The spin of five strongly repelling electrons on a seven-site cluster with 11 bonds

The seven sites have one orbital each, and the 11 bonds are 1–2–…–7, 1–3, 1–6, 2–6, 3–5 and 4–7. The Hamiltonian is H = −t Σ hᵢⱼ + U Σ nᵢ↑nᵢ↓, where hᵢⱼ = Σσ (c†ᵢσ cⱼσ + h.c.) hops along a bond. Here t = 1, so energies are in units of t.

This finite Hubbard model holds five electrons, and E(S) is its lowest energy with total spin S. Which spin does the ground state have at large U, and from which U on can that be proved?

Each U that suffices for the proof is rounded up, as are bounds marked ≤. Ratios come from the printed numbers.

The one-electron levels are −3.250826, −1.266833, −0.684730, 0.180750, 1, 1.665167 and 2.356471. The fully polarized state fills the lowest five, for an energy of −4.0216 at any U. Let T be the hopping, P project on states with no doubly occupied site, and Q = 1 − P. At U = ∞ only PTP is left.

S | multiplets in P | in Q | lowest of T | lowest of PTP
1/2 | 105 | 385 | −9.7200 | −4.7773
3/2 | 84 | 140 | −8.2725 | −4.7155
5/2 | 21 | 0 | −4.0216 | −4.0216

The doublet wins at U = ∞, and since that state feels no repulsion, its energy E* ≈ −4.7773 is an upper bound at every U. For another spin, let γ be the height of PTP above E*, and κ the depth of T below E*, so that Q(H − E*)Q ≥ U − κ. With B = QTP, the Schur complement shows that this spin lies above E* once U > κ + ‖B(PTP − E*)⁻¹B†‖, and more crudely once U > κ + ‖B‖²/γ. For S = 3/2 the crude value is about 3.4952 + 15.01/0.0618. Keeping all of QHQ gives the exact U at which the spin passes E*. Each value is rounded up and verified (0.04 s in all), and covers every larger U. S = 5/2 has no states in Q, and stays above E*.

S | κ | γ | ‖B‖² | U that suffices: crude | with the resolvent | with all of QHQ
3/2 | 3.4952 | 0.0618 | 15.01 | 247 | 202 | 197

So the ground state is a doublet for every U ≥ 197. The crude test asks for 1.25 times that, and the resolvent for 1.03 times. The doublet's own energy is lower at finite U, and an upper bound found at one U holds for all smaller U. Using it in place of E* extends the proof a step at a time.

from U | E(1/2) ≤ | first other spin to reach it | proved down to U
197 | −4.8686 | 3/2 | 78.7
78.7 | −5.0035 | 3/2 | 41.3
41.3 | −5.2005 | 3/2 | 24
24 | −5.4831 | 3/2 | 14.5
14.5 | −5.8832 | 3/2 | 8.8
8.8 | −6.4304 | 3/2 | 5.11
5.11 | −7.1569 | 3/2 | 2.47
2.47 | −8.1256 | 3/2 | 0.28

Together these prove S = 1/2 for all U ≥ 0.28, where we stop. Uncertified values of E(S) − E*, for the spins that depend on U, are:

U | S = 1/2 | S = 3/2
5 | −2.410 | −1.675
10 | −1.499 | −0.992
20 | −0.834 | −0.511
50 | −0.352 | −0.177
100 | −0.179 | −0.059
200 | −0.090 | 0.001
500 | −0.036 | 0.037

Other electron numbers N < 7 go the same way.

N | E* | other S | κ | γ | ‖B‖² | U with the resolvent | with all of QHQ
2 | −5.4648 (S = 0) | 1 | −0.9471 | 0.9471 | 0.00 | 0 | 0
3 | −5.9032 (S = 1/2) | 3/2 | −0.7008 | 0.7008 | 0.00 | 0 | 0
4 | −5.6256 (S = 1) | 0 | 3.4097 | 0.0649 | 21.24 | 212 | 206
4 | the same | 2 | −0.6040 | 0.6040 | 0.00 | 0 | 0
6 | −2.9706 (S = 1) | 0 | 7.4342 | 0.0168 | 24.81 | 1229 | 1221
6 | the same | 2 | 4.3019 | 0.2354 | 14.20 | 51.5 | 46.4
6 | the same | 3 | −0.6141 | 0.6141 | 0.00 | 0 | 0